Using the spin of an open shell in a 2-RDM bound: 9 electrons in 6 orbitals of the radical [NH]O with its N–O bond stretched to 1.55 Å

The radical H₂NO (SMILES [NH]O), with its N–O bond stretched from 1.35 to 1.55 Å. We keep 9 electrons in 6 delocalized ROHF/cc-pVDZ orbitals of the doublet, named by their main parts, and freeze the other 8. Filled in the mean field: 1 = sp(O) + σ(N–O) + sp(N), 2 = sp(O) − σ(N–O) − sp(N), 3 = p(O), 4 = sp(O) − σ(N–O) + sp(N). Half filled: 5 = p(N). Empty: 6 = σ*(N–O).

H = Σ h_pq E_pq + ½ Σ (pq|rs)(E_pq E_rs − δ_qr E_ps), where E_pq = a_p†a_q + b_p†b_q, and a and b annihilate up and down electrons. Our bounds are for this finite model, defined by these rounded integrals, with h_pq = h_qp, (pq|rs) = (qp|rs) = (rs|pq) and all others zero. Repulsion integrals under 12 were replaced by their mean field. All energies are in millihartree.
h11 = −5262, h22 = −4506, h33 = −4619, h44 = −4291, h55 = −3900, h66 = −4369, h12 = −119, h14 = 168, h16 = 231, h24 = −342, h26 = 202, h35 = 127, h46 = −324
(11|11) = 739, (11|22) = 516, (11|33) = 645, (11|44) = 518, (11|55) = 423, (11|66) = 611, (22|22) = 567, (22|33) = 458, (22|44) = 521, (22|55) = 522, (22|66) = 552, (33|33) = 730, (33|44) = 480, (33|55) = 348, (33|66) = 531, (44|44) = 533, (44|55) = 485, (44|66) = 550, (55|55) = 673, (55|66) = 548, (66|66) = 670
(12|12) = 120, (13|13) = 89, (14|14) = 62, (15|15) = 19, (16|16) = 103, (23|23) = 29, (24|24) = 164, (25|25) = 69, (26|26) = 70, (34|34) = 20, (35|35) = 40, (36|36) = 23, (45|45) = 30, (46|46) = 134, (56|56) = 29
(11|12) = 75, (11|14) = −38, (11|16) = −101, (11|24) = 115, (11|26) = −37, (11|35) = −51, (11|46) = 95, (22|12) = −36, (22|16) = 24, (22|24) = −28, (22|26) = −43, (33|12) = 102, (33|16) = −104, (33|24) = 147, (33|26) = 14, (33|35) = −94, (33|46) = 139, (55|12) = −102, (55|14) = −30, (55|16) = 65, (55|24) = −108, (55|26) = −68, (55|35) = 69, (55|46) = −104, (66|12) = −35, (66|14) = −58, (66|16) = −13, (66|24) = 15, (66|26) = −56
(12|14) = 42, (12|16) = −61, (12|24) = 99, (12|26) = 52, (12|35) = −52, (12|46) = 75, (13|23) = 34, (13|25) = −27, (13|36) = −25, (13|56) = 15, (14|16) = 16, (14|26) = 29, (15|23) = −15, (15|25) = −26, (15|56) = 15, (16|24) = −43, (16|26) = −29, (16|35) = 39, (16|46) = −71, (23|34) = 17, (24|26) = 24, (24|35) = −58, (24|46) = 116, (25|45) = −30, (25|56) = −22, (26|35) = −24, (26|46) = 31, (35|46) = −57

How cheaply can we narrow the window on the energy E of the lowest doublet, and how much comes from its spin alone? The variational 2-RDM (two-electron reduced density matrix) lower bound, or bootstrap, is a semidefinite program. Its unknowns are the one- and two-body moments (expectation values), and it minimizes ⟨H⟩ under conditions that the true state meets. The moments that it finds, the minimizer, need not be those of any state. They can be taken real, and averaged over spin rotations and the changes of orbitals' signs that leave H unchanged. For an open shell, averaging over rotations makes the program smaller but the bound weaker. We start with the sum rules ⟨N⟩ = 9, ⟨E_pq N⟩ = 9⟨E_pq⟩ and ⟨S²⟩ = ¾, and with ⟨O†O⟩ ≥ 0 for every O that removes two electrons (the P condition), adds two (Q) or moves one (G). Our plan from the start is to take the state with Sz = S in place of the average over rotations. In the first step we compare that with some cheap conditions, and then we set a target for the gap. At each later step we try further conditions, going on to larger ones, up to a limit, if none gains much. We shortlist them by their results, and from that list keep the cheapest that meets the target, or else the cheapest that gains at least half as much as the best.

For orbital 1, say, α1 = a1†a1, β1 = b1†b1, α1′ = 1 − α1, n1 = E11, m1 = 2 − n1, q1 = n1 − 1, S1 is its spin, and z1, s1 and d1 project on zero, single and double occupation. A configuration lists the number of electrons in each orbital. The upper bound comes from a trial state, here the lowest doublet eigenvector, at −23754.406. Its main configurations, with their weights rounded down, are 222210 94.4%, 222012 1.6%, 221121 1.1%, 221220 1.0%, 122112 0.55%, 022212 0.20%. Numbers are computed in floating point unless they are called proved. Proved bounds are rounded outwards. Unproved energies and gains can be off by 1 in their last digit, as we round them so that they add up. Working uses the printed numbers, an expectation value given without working uses the unrounded moments, and a 0 may be a small number rounded.

Step 1. P, Q and G give −23756.945, which leaves a gap of 2.539. We show a few of the moments, rounded, in units of 10⁻⁴. We mostly pick ones that differ a lot from the trial state's, or that a test below depends on.
moment | meaning | trial state | minimizer
d6 | σ*(N–O) doubly occupied | 281 | 318
m3q5 | holes in p(O) times excess electrons in p(N) | 255 | 275
S4·S5 | spin correlation of orbital 4 and p(N) | −3 | 29
E62 | an electron from orbital 2 to σ*(N–O) | −205 | −198
E64² | a pair from orbital 4 to σ*(N–O) | −2421 | −2556
E65² | a pair from p(N) to σ*(N–O) | −13 | −173
E54E65 | electrons from orbital 4 to p(N) and from p(N) to σ*(N–O) | −21 | 348
Against the trial state, the minimizer changes the terms of H that move no electrons by +3.77. Among the others, it saves most on moving a pair from orbital 4 to σ*(N–O) (−1.80), then an electron from orbital 2 to σ*(N–O) (−1.12), then an electron from orbital 1 to σ*(N–O) (−1.07).

In this step we search separately for inequalities that involve the total spin, and reserve up to two numbered tests for them, even if other kinds of test promise more. To find the other numbered tests, we scan thousands of simple inequalities and equations at the minimizer, and pick a few that it breaks, favouring short ones with a large estimated gain. For contrast, we sometimes add one that it meets.

(1) While p(N) holds one electron, the other orbitals have spin 0 or 1, to make ½ in all. Then S5·S = ½(S² + S5² − (S − S5)²) is ¾ or −¼. So S5·S ≤ ¾ s5.
⟨S5·S⟩ = ⟨¾ s5 + S1·S5 + S2·S5 + S3·S5 + S4·S5 + S5·S6⟩ = ¾(9715) + 2 + (−25) + (−4) + 29 + (−7) ≈ 7281
⟨¾ s5 − S5·S⟩ = ¾(9715) − 7281 = 5.25, so it holds. The trial state gives 22.4.

Erdahl's T2 condition is ⟨O†O + OO†⟩ ≥ 0 for any sum O of products of a creator followed by two annihilators. The three-body terms cancel. T2′ extends T2 by letting each of its two squares add its own single annihilators, on any of the same orbitals, to O.
(2) This tests the amplitude for moving a pair from p(N) to σ*(N–O) with the T2′ operators u = m3a6, v = q5a6 and w = E65a5, writing (u,v) for ⟨u†v + vu†⟩.
(u,u) = ⟨m3 + 2 z3⟩ = 281 + 2(6) = 293
(v,v) = ⟨1 − s5⟩ = 10000 − 9715 = 285
(w,w) = ⟨½ + ½ q5 − ½ s5 − ½ q5n6⟩ = 5000 + ½(283) − ½(9715) − ½(183) = 192.5
(u,v) = ⟨m3q5⟩ = 275
(u,w) = 0
(v,w) = ⟨−E65²⟩ = 173
For O = 2u − 2v + w, (O,O) = 4(293) + 4(285) + 192.5 − 8(275) + 4(0) − 4(173) = −387.5, which is impossible. The trial state gives 163. Mixing in 387.5/550.5 ≈ 70% of the trial state would repair it, so alone it can close at most that much of the gap.

(3) This tests the amplitude for moving an electron from orbital 1 to orbital 4 with the T2 operators u = b6†a4a6, v = b6†a1a6 and w = b5†a5a6.
(u,u) = ⟨α4α6β6′ + α4′α6′β6⟩ = ⟨½ n6 − d6 + ⅔ S4·S6⟩ = ½(775) − 318 + ⅔(−90) = 9.5
(v,v) = ⟨α1α6β6′ + α1′α6′β6⟩ = ⟨½ n6 − d6 + ⅔ S1·S6⟩ = ½(775) − 318 + ⅔(−14) ≈ 60
(w,w) = ⟨α5β5′α6 + α5′β5α6′⟩ = ⟨½ s5 + ⅔ S5·S6⟩ = ½(9715) + ⅔(−7) ≈ 4853
(u,v) = ⟨a4†a1α6 − a4†a1β6⟩ = ⟨−⅙ E41n6 − ⅓ E61E46⟩ = −⅙(453) − ⅓(−298) ≈ 23.8
(u,w) = ⟨−a5†b6†b5a4⟩ = ⟨−⅙ E64 − ⅙ E64q5 − ⅓ E54E65⟩ = −⅙(220) − ⅙(195) − ⅓(348) ≈ −185
(v,w) = ⟨−a5†b6†b5a1⟩ = ⟨−⅙ E61 − ⅙ E61q5 − ⅓ E51E65⟩ = −⅙(−64) − ⅙(−83) − ⅓(−486) = 186.5
For O = 19u − 9v + w, (O,O) = 361(9.5) + 81(60) + 4853 − 342(23.8) + 38(−185) − 18(186.5) ≈ −5384, which is impossible. The trial state gives 7790. So alone it can close at most 5384/13174 ≈ 41% of the gap.

T1 is like T2, but for products of three annihilators. Braces limit O to some orbitals. Three sets in braces give the orbitals for each of O's three factors. Doublet or quartet limits O to that spin. We can ask that a few orbitals have a positive reduced density matrix, with only the electron numbers and spins that the other orbitals can complete. Its higher moments are new unknowns, shared with any other condition on those orbitals.
A condition's cost is its number of Lagrange multipliers: one for an equation or inequality, and r(r + 1)/2 for each spin block with r rows, which makes 2034 for P, Q and G. Its least eigenvalue is that of its matrix at the current minimizer, in the moments' units, with a row for each distinct product of operators. Its gain is the rise in the bound when we add it and solve again. A density matrix has a row for each allowed state. Higher moments are chosen to make the least eigenvalue as large as possible, even where kept conditions share them.
Instead of averaging over rotations, we can take the member |ψ⟩ of the multiplet with Sz = S. Its up and down moments are then separate unknowns, the sum rules say that N↑ − 5, N↓ − 4 and S₊ = Σ a_p†b_p annihilate it, and each block has one change in Sz instead of one spin.
To search for good orbitals for a type of condition, we estimate the gains of many choices, solve with up to three of the most promising, and list the best. Other candidates may just take the orbitals of a numbered test. In all we solve with 15 conditions, and list 9.
condition | cost | least eigenvalue | gain
(3) alone | 1 | – | 0.058
(2) alone | 1 | – | 0.141
density matrix of {1,5,6} | 70 | −7.2 | 0.569
T2 on {5,6}†{6}{1,4,5} | 99 | −13 | 0.059
quartet T2 on {3,5,6}†{2,5,6}{4,5,6} | 171 | −9.5 | 0.030
T1 on {1,4,5,6} | 220 | −14 | 0.058
T2′ on {3,5,6}†{3,5}{5,6} | 423 | −25 | 0.166
T1 on {4,5,6}{4,5,6}{1,2,3,5,6} | 685 | −37 | 0.319
P, Q and G for Sz = S | 5772 | – | 1.813
Taking Sz = S gains most in this table, but we put a low cap on the others' cost. Adding all of T1 instead would gain 0.543 at a cost of 2695. As planned, we take Sz = S from now on, and the gap falls to 0.726. We set a target of 0.1.

Step 2. The unit is now 10⁻⁵.
moment | meaning | trial state | minimizer
s5 | p(N) singly occupied | 97441 | 97175
q5n6 | excess electrons in p(N) times electrons in σ*(N–O) | 1607 | 1888
α3 − β3 | spin density of p(O) | 2554 | 2773
α5 − β5 | spin density of p(N) | 97142 | 96821
E53E64 | electrons from p(O) to p(N) and from orbital 4 to σ*(N–O) | 14944 | 15682

The negative eigenvalues of the whole T1 matrix, over spin orbitals, add up to −395 in those units, with most weight on products of the orbitals 366 (24%), 445 (13%), 456 (12%) and 346 (10%). Those of T2 add up to −5719, led by 6†45 (6%), 4†36 (4%), 6†46 (4%) and 4†26 (3%).

(4) In a doublet, the spins of orbital 1 and σ*(N–O) are correlated equally along every axis, since 3 S1z S6z − S1·S6 has spin 2, which can't couple ½ to ½.
⟨3 S1z S6z − S1·S6⟩ = ⟨−½ α1′α6 + ½ β1′α6 + ½ α1′β6 + a1†b6†b1a6 − ½ β1′β6⟩ = −½(623) + ½(579) + ½(503) + 95 − ½(672) = −11.5, which is impossible.

(5) X = β1′ + β2′ + α5 − β6 takes integer values, so X(X − 1) ≥ 0.
⟨½X(X − 1)⟩ = ⟨β6 + β1′β2′ + β1′α5 − β1′β6 + β2′α5 − β2′β6 − α5β6⟩ = 3573 + 10 + 648 − 672 + 292 − 332 − 3566 = −47, which is impossible. The trial state gives 4.6.

Spin-resolved P, Q and G count only the part of O|ψ⟩ whose spin equals its Sz = M ≥ 0. With O′ = [S₊, O] and O″ = [S₊, O′], its squared norm is ⟨O†O⟩ − ⟨O′†O′⟩/(2M + 2) + ⟨O″†O″⟩/(2(2M + 2)(2M + 3)). The quadrupole sum rules say that all two-body operators of spin 2 have zero expectation in a doublet.
We solve with 13 conditions, and list 10.
condition | cost | least eigenvalue | gain
(5) alone | 1 | – | 0.039
density matrix of {1,5,6} | 100 | – | 0.053
T2 on {5}†{6}{1,2,4} | 102 | −75 | 0.088
T2 on {3,5} | 116 | −11 | 0.005
quadrupole sum rules | 120 | – | 0.193
density matrices of {1,5,6}, {2,5,6} and {3,5,6} | 300 | – | 0.099
T1 on {1,2,6}{1,4,6}{1,4,6} | 482 | −49 | 0.033
spin-resolved P | 786 | 43 | 0.000
spin-resolved Q | 786 | 0 | 0.000
spin-resolved G | 3294 | −78 | 0.187
We keep the quadrupole sum rules, and the gap falls to 0.533.

Step 3. The unit is now 10⁻⁴.
moment | meaning | trial state | minimizer
q5 | excess electrons in p(N) | 255 | 280
s5 | p(N) singly occupied | 9744 | 9719
α3 − β3 | spin density of p(O) | 255 | 277
α5 − β5 | spin density of p(N) | 9714 | 9688
E53E64 | electrons from p(O) to p(N) and from orbital 4 to σ*(N–O) | 1494 | 1573

The negative eigenvalues of T1 add up to −30, led by 366 (31%), 445 (18%), 456 (17%) and 346 (11%). Those of T2 add up to −318, led by 6†45 (9%), 4†36 (8%), 6†46 (4%) and 4†46 (4%).

We solve with 27 conditions, and list 12. From a long list like this one we also drop some at random, but never the best of all.
condition | cost | least eigenvalue | gain
density matrix of {3,4,6} | 100 | – | 0.015
T2 on {1,2} | 116 | 5.2 | 0.000
density matrices of all pairs | 315 | – | 0.001
T2 on {4,6}†{3}{1,4,6} | 384 | −4.8 | 0.011
T1 on {5}{1,4,6}{1,2,4,6} | 504 | −12 | 0.054
spin-resolved Q | 786 | 0 | 0.000
spin-resolved P | 786 | 4.0 | 0.000
T2 on {2,4,6} | 1422 | −0.26 | 0.001
T2′ on {2,4,6} | 1896 | −0.26 | 0.001
T1 on {1,2,4,5,6} | 2660 | −12 | 0.060
spin-resolved G | 3294 | −0.98 | 0.051
T2 on {1,2,4,6}†{3,5}{1,4,6} | 5856 | −17 | 0.444
We keep T2 on {1,2,4,6}†{3,5}{1,4,6}, and the gap falls to 0.089.

That meets the target. All three spin-resolved conditions and the quadrupole sum rules, in place of our additions, would leave 0.482. Leaving out each addition in turn would lose 0.071 and 0.444. For comparison, P, Q and G for Sz = S would leave 0.305 with all of T1 at a cost of 8610, or 0.000 with all of T2′ at a cost of 109632.

For the conditions that we kept, the Lagrange multipliers write H as a constant plus terms with nonnegative expectation values (a sum-of-squares certificate, too long to print). Rounding them and the trial state, checking in exact arithmetic and rounding the result outwards proves −23754.496 ≤ E ≤ −23754.406.
Evaluating the certificate in the trial state shows where the remaining gap is, rounded so as to add up: 0.009 in Q, 0.074 in G and 0.006 in T2 on {1,2,4,6}†{3,5}{1,4,6}. The other conditions have under 0.001 each.